Matching powers in a factorization for a sextic potential in two dimensions

(a) A particle in two dimensions has H = −∇² + V with V = r⁶/4 + 2r⁵ + 9r⁴/2 + 2r³ − 9r²/4 − 10r (ħ²/2m = 1). E₀ is its lowest energy with angular momentum ℓ = 1. Choose the factorization so as to cancel as much of V as possible. Does it give E₀ exactly?
(b) As in (a), with V = r⁶ + 4r⁵ + 5r⁴ + 2r³ − 21r²/4 − 10r.
(c) As in (a), with V = 9r⁶ + 12r⁵ + 7r⁴ + 2r³ − 69r²/4 − 10r.

Bounds are rounded outwards (lower ones down, upper ones up). Gaps and percentages come from the rounded numbers as printed.

(a) Writing ψ = re^(iθ)f(r) makes f a radial function in 4 dimensions, with ∇²f = f″ + 3f′/r and weight r³.

For real W(r), integrating ‖f′ + Wf‖² by parts gives H = A†A + U, with A = d/dr + W and U = V + div W − W², where div W = W′ + 3W/r (it is enough to treat f that vanish near r = 0). As A†A ≥ 0, E₀ ≥ inf U, and a number lies under U if the difference can be written with no negative term. Take W = ar³ + br² + kr, and cancel the coefficients in U of
  r⁶: 1/4 − a² = 0, take a = 1/2
  r⁵: 2 − 2ab = 2 − b = 0, so b = 2
  r⁴: −2ak − b² + 9/2 = 1/2 − k = 0, so k = 1/2

With W = r³/2 + 2r² + r/2,
  div W = 3r² + 10r + 2 and W² = r⁶/4 + 2r⁵ + 9r⁴/2 + 2r³ + r²/4
  U = r²/2 + 2
  U − 2 = r²/2 ≥ 0
so E₀ ≥ 2, though not with equality, as U isn't constant.

It pays to cancel less. For W = 29r²/10 + 1/8,
  div W = 29r/2 + 3/(8r) and W² = 841r⁴/100 + 29r²/40 + 1/64
  U = r⁶/4 + 2r⁵ − 391r⁴/100 + 2r³ − 119r²/40 + 9r/2 − 1/64 + 3/(8r)
  r(U − 709/320) = r⁷/4 + 2r⁶ − 391r⁵/100 + 2r⁴ − 119r³/40 + 9r²/2 − 357r/160 + 3/8 = (r − 1)²[(r − 2/5)²(r³/4 + 27r²/10 + 315r/128 + 75/32) + 1569r³/3200 + 711r²/2000] + 7r⁵/800 ≥ 0
so E₀ ≥ 709/320 > 2.21.

Upper bound. The mean energy of any trial state is at least E₀. The state f = e^(−a²r²/2) has ⟨rⁿ⁺²⟩/⟨rⁿ⟩ = (n + 4)/(2a²) and ⟨r⟩ = 3√π/(4a), and kinetic energy 2a². So ⟨H⟩ = 2a² + 6/a⁶ + 105√π/(8a⁵) + 27/a⁴ + 15√π/(4a³) − 9/(2a²) − 15√π/(2a), which has a minimum near a = 1.76, and a = 5/3 gives E₀ ≤ 50/9 + 4374/15625 + 5103√π/5000 + 2187/625 + 81√π/100 − 81/50 − 9√π/2 < 2.99.

So 2.21 ≤ E₀ ≤ 2.99, a gap of 9.4% of the height above the bottom of the well (8.34). Numerically (uncertified) E₀ ≈ 2.348. On the same scale the lower bounds 2.00 and 2.21 miss it by 4.2% and 1.7%, and the upper by 7.7%.

(b) Take W = ar³ + br² + kr, and cancel the coefficients in U of
  r⁶: 1 − a² = 0, take a = 1
  r⁵: 4 − 2ab = 4 − 2b = 0, so b = 2
  r⁴: −2ak − b² + 5 = 1 − 2k = 0, so k = 1/2

With W = r³ + 2r² + r/2,
  div W = 6r² + 10r + 2 and W² = r⁶ + 4r⁵ + 5r⁴ + 2r³ + r²/4
  U = r²/2 + 2
  U − 2 = r²/2 ≥ 0
so E₀ ≥ 2, though not with equality, as U isn't constant.

Upper bound. The state f = e^(−a²r²/2) has ⟨rⁿ⁺²⟩/⟨rⁿ⟩ = (n + 4)/(2a²) and ⟨r⟩ = 3√π/(4a), and kinetic energy 2a². So ⟨H⟩ = 2a² + 24/a⁶ + 105√π/(4a⁵) + 30/a⁴ + 15√π/(4a³) − 21/(2a²) − 15√π/(2a), which has a minimum near a = 1.86, and a = 7/4 gives E₀ ≤ 49/8 + 98304/117649 + 3840√π/2401 + 7680/2401 + 240√π/343 − 24/7 − 30√π/7 < 3.21.

So 2.00 ≤ E₀ ≤ 3.21, a gap of 13% of the height above the bottom of the well (9.24). Numerically (uncertified) E₀ ≈ 2.316. On the same scale the lower bound misses it by 3.4%, and the upper by 9.7%.

(c) Take W = ar³ + br² + kr, and cancel the coefficients in U of
  r⁶: 9 − a² = 0, take a = 3
  r⁵: 12 − 2ab = 12 − 6b = 0, so b = 2
  r⁴: −2ak − b² + 7 = 3 − 6k = 0, so k = 1/2

With W = 3r³ + 2r² + r/2,
  div W = 18r² + 10r + 2 and W² = 9r⁶ + 12r⁵ + 7r⁴ + 2r³ + r²/4
  U = r²/2 + 2
  U − 2 = r²/2 ≥ 0
so E₀ ≥ 2, though not with equality, as U isn't constant.

It pays to cancel less. For W = 3r³ + 39r²/20 + 23r/40,
  div W = 18r² + 39r/4 + 23/10 and W² = 9r⁶ + 117r⁵/10 + 2901r⁴/400 + 897r³/400 + 529r²/1600
  U = 3r⁵/10 − 101r⁴/400 − 97r³/400 + 671r²/1600 − r/4 + 23/10
  U − 89/40 = (5/24)(r − 3/5)² + r²(r − 5/6)²(3r/10 + 409/2080) + (529/10400)r²(r − 167/138)² ≥ 0
so E₀ ≥ 89/40 = 2.225.

Upper bound. The state f = e^(−a²r²/2) has ⟨rⁿ⁺²⟩/⟨rⁿ⟩ = (n + 4)/(2a²) and ⟨r⟩ = 3√π/(4a), and kinetic energy 2a². So ⟨H⟩ = 2a² + 216/a⁶ + 315√π/(4a⁵) + 42/a⁴ + 15√π/(4a³) − 69/(2a²) − 15√π/(2a), which has a minimum near a = 2.13, and a = 2 gives E₀ ≤ 8 + 27/8 + 315√π/128 + 21/8 + 15√π/32 − 69/8 − 15√π/4 = 43/8 − 105√π/128 < 3.922.

So 2.225 ≤ E₀ ≤ 3.922, a gap of 14% of the height above the bottom of the well (12.3). Numerically (uncertified) E₀ ≈ 2.2474. On the same scale the lower bounds 2.000 and 2.225 miss it by 2.0% and 0.18%, and the upper by 14%.